Is there a gap in a qubit chain with the move 0100 ↔ 1000?

Each site of an infinite chain has the states |0⟩, |1⟩, and H = Σhᵢ, where hᵢ acts on 4 consecutive sites as P₁ + 2P₂, with orthogonal projectors on
P₁: |0100⟩ − 3|1000⟩
P₂: |0110⟩
Bound Δ, the infimum of the positive spectrum over all finite defects and domain walls between zero-energy states.

All bounds are rounded outwards (lower ones down, upper ones up). The percentage width comes from the printed bounds.

The moves conserve the count N(1). Up to period 3, the repeating patterns on which no term acts are 0, 1 and 01.

Upper bounds. H maps a finite defect in such patterns only to other shapes and positions of it, and any positive level among these is at least Δ (z is the Bloch phase per step, tried at ±1). A search of hundreds of defects for low levels gave these examples:
- …000 1 000… only hops, in steps of 1. On it 10H = 10 − 3z − 3z⁻¹. At z = 1 this is 2/5.
- …1010 0 111… and …0101 1000 111… form a closed class, which stays in place. On it 10H = [[1,−3], [−3,29]]. Here the lowest level is (15 − √205)/10 ≤ 0.06822.
- …111 00000 111… belongs to a closed class of 7 shapes, which stays in place. Here the lowest level is at most 0.00581734.

On 5 sites, h₁+h₂ splits the strings on which it acts into connected classes:
00100 01000 10000: [[1,−3,0], [−3,10,−3], [0,−3,9]]/10, eigenvalues 0, 7/10, 13/10
00110 (and 3 more with this spectrum): 2
01001 10001 (and 1 more with this spectrum): [[1,−3], [−3,9]]/10, eigenvalues 0, 1

On 7 sites, h₁+h₂+h₃+h₄ has these lowest classes:
0000100 0001000 0010000 0100000 1000000: [[1,−3,0,0,0], [−3,10,−3,0,0], [0,−3,10,−3,0], [0,0,−3,10,−3], [0,0,0,−3,9]]/10, characteristic polynomial x(100x² − 170x + 61)(100x² − 230x + 121), eigenvalues 0, (17 − 3√5)/20, (23 − 3√5)/20, (17 + 3√5)/20, (23 + 3√5)/20
0001001 0010001 0100001 1000001: [[1,−3,0,0], [−3,10,−3,0], [0,−3,10,−3], [0,0,−3,9]]/10, characteristic polynomial x(x − 1)(50x² − 100x + 41), eigenvalues 0, (10 − 3√2)/10, 1, (10 + 3√2)/10
0010010 0100010 1000010 (and 3 more with this spectrum): [[1,−3,0], [−3,10,−3], [0,−3,9]]/10, eigenvalues 0, 7/10, 13/10
0010100 0011000 (and 2 more with this spectrum): [[1,−3], [−3,29]]/10, characteristic polynomial 5x² − 15x + 1, eigenvalues (15 − √205)/10, (15 + √205)/10
0100100 0101000 0110000 1000100 1001000 1010000 1100000: [[2,−3,0,−3,0,0,0], [−3,10,−3,0,0,0,0], [0,−3,29,0,0,0,0], [−3,0,0,10,−3,0,0], [0,0,0,−3,10,−3,0], [0,0,0,0,−3,10,−3], [0,0,0,0,0,−3,9]]/10, eigenvalues 0.00582, 0.512, 0.801, 1.04, …
0110100 0111000: [[21,−3], [−3,9]]/10, characteristic polynomial 5x² − 15x + 9, eigenvalues (15 − 3√5)/10, (15 + 3√5)/10

Lower bounds. Let εₘ be the least nonzero level of m consecutive terms with open ends. Terms more than 3 apart commute, so their products are ≥ 0, and ‖h‖ ≤ 2. Squaring the block and adding its translates, as Knabe did, then gives Δ ≥ (mεₘ − 3² × 2)/(m − 3), which no length below makes positive. More flexibly, a semidefinite program makes Σᵢⱼhᵢhⱼ/(m − |i − j|) − γΣhᵢ/m + Y⊗1 − 1⊗Y ≥ 0 on the block, where Y acts on the excited states of m − 1 terms, within each class of strings that they connect. Over all translates Y cancels and only distant products are missing, so H² ≥ γH and Δ ≥ γ.
m | largest matrix | εₘ ≥ | in the class of | unknowns in Y | γ | seconds
4 | 7 | 0.00581 | 0100100 | 30 | fails (≈ −0.062) | 0.05
5 | 12 | 0.00581 | 01001001 | 101 | fails (≈ −0.032) | 0.1
6 | 18 | 0.00581 | 010010010 | 303 | fails (≈ −0.0055) | 0.2
7 | 30 | 0.00581 | 0100100101 | 837 | 0.00581635 | 3
8 | 55 | 0.00581 | 00000100100 | 2373 | 0.00581722 | 11
9 | 88 | 0.00581 | 000000100100 | – | not run | 0.4

What mattered at m = 7. Each version of that inequality is limited by a worst block state (uncertified), whose products at distance 0, 1, … add up to about the best γ, in units of its energy. With Y = 0 it has 12, 12, 26, 27, 11, 11, 1% of its energy on successive terms (averaged over degenerate states), whereas Y forces equal shares.
version | % of its energy in the leading parts of h | products by distance | γ
Y = 0 | P₁: 65, P₂: 35 | 1.349, −0.103, −1.741, −0.002, ≈0, ≈0, ≈0 | none
no products beyond distance 3 | P₁: 71, P₂: 29 | 1.2925, −0.1185, −1.1666, −0.0016 | 0.0058084
full | P₁: 71, P₂: 29 | 1.2926, −0.1185, −1.1669, −0.0014, ≈0, ≈0, ≈0 | 0.00581635

So 0.00581722 ≤ Δ ≤ 0.00581734, a width of 0.0021% of the upper bound.